¹⁰⁶Sn in the d5/2–g7/2–s1/2–d3/2–h11/2 shell model with a quadrupole force

¹⁰⁶Sn is modelled as six neutrons outside an inert ¹⁰⁰Sn core, in the finite basis of the orbits 1d5/2, 0g7/2, 2s1/2, 1d3/2 and 0h11/2 at ε = 0, 0.2, 2.4, 2.6 and 3 MeV. They interact only through the force −0.04 MeV·(r₁r₂/b²)² P₂(cos θ₁₂) between distinct nucleons, for oscillator orbitals of length b. Bound the ground-state energy E, the lowest of 61,760 levels.

Bounds are rounded outwards (lower ones down, upper ones up). Gaps come from the printed numbers.

Some diagonal elements of the interaction V, in MeV:
d5/2–d5/2, J = 0, 2, 4: −0.277, −0.028, 0.138
d5/2–g7/2, J = 1…6: −0.244, −0.123, 0.045, 0.125, 0.129, −0.104
d5/2–s1/2, J = 2, 3: −0.045, 0.224
g7/2–g7/2, J = 0, 2, 4, 6: −0.288, −0.134, 0.096, 0.096
g7/2–s1/2, J = 3, 4: 0, 0
s1/2–s1/2, J = 0: 0
Between J = 0 pairs in d5/2, g7/2, s1/2, d3/2, h11/2, V ≈ [−0.277, −0.024, −0.388, −0.085, 0; −0.024, −0.288, 0, −0.262, 0; −0.388, 0, 0, −0.317, 0; −0.085, −0.262, −0.317, −0.242, 0; 0, 0, 0, 0, −0.414].

Average over all determinants of (d5/2)⁶. Pair counts times means of the unrounded V are 15·0.055 for d5/2–d5/2. With Σε = 0, this centroid gives E ≤ 0.83.

H is the sum over 15 pairs of V + (ε₁ + ε₂)/5, whose lowest eigenvalues are at least −0.434 (J = 0⁺), −0.260 (J = 1⁺), −0.250 (J = 0⁺) and −0.250 (J = 2⁺). So E ≥ 15·(−0.434) ≥ −6.51. By Yang's bound one pair state holds at most 6·28/(2·32) = 21/8 pairs, so filling the multiplets gives E ≥ (21/8)·(−0.434) + (63/8)·(−0.260) + (21/8)·(−0.250) + (15/8)·(−0.250) ≥ −4.32.

Minimizing ⟨H⟩ over two-body density matrices that obey necessary conditions gives a lower bound. Coupled to good angular momentum, the matrix has 160 entries. D, Q and G require ⟨O†O⟩ ≥ 0 for O = aa, a†a† and a†a, and T1 and T2 require ⟨O†O + OO†⟩ ≥ 0 for a†a†a† and a†a†a, in blocks labelled by the rank and parity of O. Where a row's optimum clearly violates a block not yet imposed, one is named.
conditions | blocks, largest size | E ≥ | gap | violated eigenvalue | time
D | 17, 9 | −6.51 | 350% | G(1⁺): −3.1 | 50 ms
DQ | 34, 9 | −6.23 | 333% | G(1⁺): −2.0 | 80 ms
DG | 37, 14 | −1.45 | 40% | T2(7/2⁺): −0.18 | 0.1 s
DQG | 54, 14 | −1.45 | 40% | T2(7/2⁺): −0.18 | 0.2 s
+T1 | 81, 37 | −1.43 | 39% | T2(9/2⁺): −0.12 | 1 s
+T2 | 112, 118 | −1.14 | 21% | – | 12 s
From above, Hartree–Fock (0.2 s) gives −0.39, seniority 0 (29 states, 40 ms) gives 0.08 and diagonalization in the better parity sector (31,124 states, 2 s) gives −0.80. So −1.14 ≤ E ≤ −0.80 MeV, with the lower bound from the +T2 row, whose own certificate isn't printed. Gaps to that upper bound are shares of 1.63 MeV, the trial state's gain below the centroid.

In the trial state, the DQG certificate's squares make up its gap of 0.65 MeV (G 62%, D 38%). Of its 20 G blocks, these matter most. Listed, from unrounded values, are the lowest eigenvalue at the DQ optimum, the MeV lost if the block is dropped, and its squares' value in the trial state.
block | eigenvalue | loss | value
(1⁺) | −2.00 | 0.84 | 0.05
(2⁺) | −1.45 | 0.18 | 0.17
(3⁺) | −2.00 | 0.15 | 0.11
(0⁺) | 0.00 | 0.10 | 0.06

The orbits' occupations (uncertified), and the number of pairs in the fullest J = 0 state, with I the total spin:
optimum | d5/2 | g7/2 | s1/2 | d3/2 | h11/2 | pairs | ⟨I²⟩
DQ | 3.00 | 2.14 | 0.45 | 0.42 | <0.001 | 15.00 | −247.3
DQG | 2.54 | 3.19 | 0.11 | 0.17 | <0.001 | 1.24 | 0.5
+T1 | 2.53 | 3.16 | 0.12 | 0.19 | <0.001 | 0.74 | 1.0
+T2 | 2.73 | 3.04 | 0.09 | 0.14 | <0.001 | 0.73 | 0.2
Hartree–Fock | 2.85 | 2.93 | 0.08 | 0.13 | 0 | 0.42 | 20.0
seniority 0 | 3.92 | 2.05 | 0.02 | 0.01 | 0 | 1.50 | 0
diagonalization | 3.06 | 2.71 | 0.09 | 0.14 | 0 | 0.92 | 0.0

The lowest level of each of these spins, with the same H, has these two lower bounds and upper bound:
I | DQG | +T2 | E ≤
0 | −1.44 | −1.08 | −0.80
2 | −1.42 | −1.08 | −0.66
4 | −1.29 | −0.93 | −0.50
6 | −1.07 | −0.68 | −0.22
8 | −0.75 | −0.29 | 0.15
10 | −0.32 | 0.24 | 0.61
These figures can't order I = 2 or 4 against I = 0. Above the I = 0 level, I = 6 lies at 0.12 to 0.86, I = 8 lies at 0.51 to 1.23 and I = 10 lies at 1.04 to 1.69 MeV.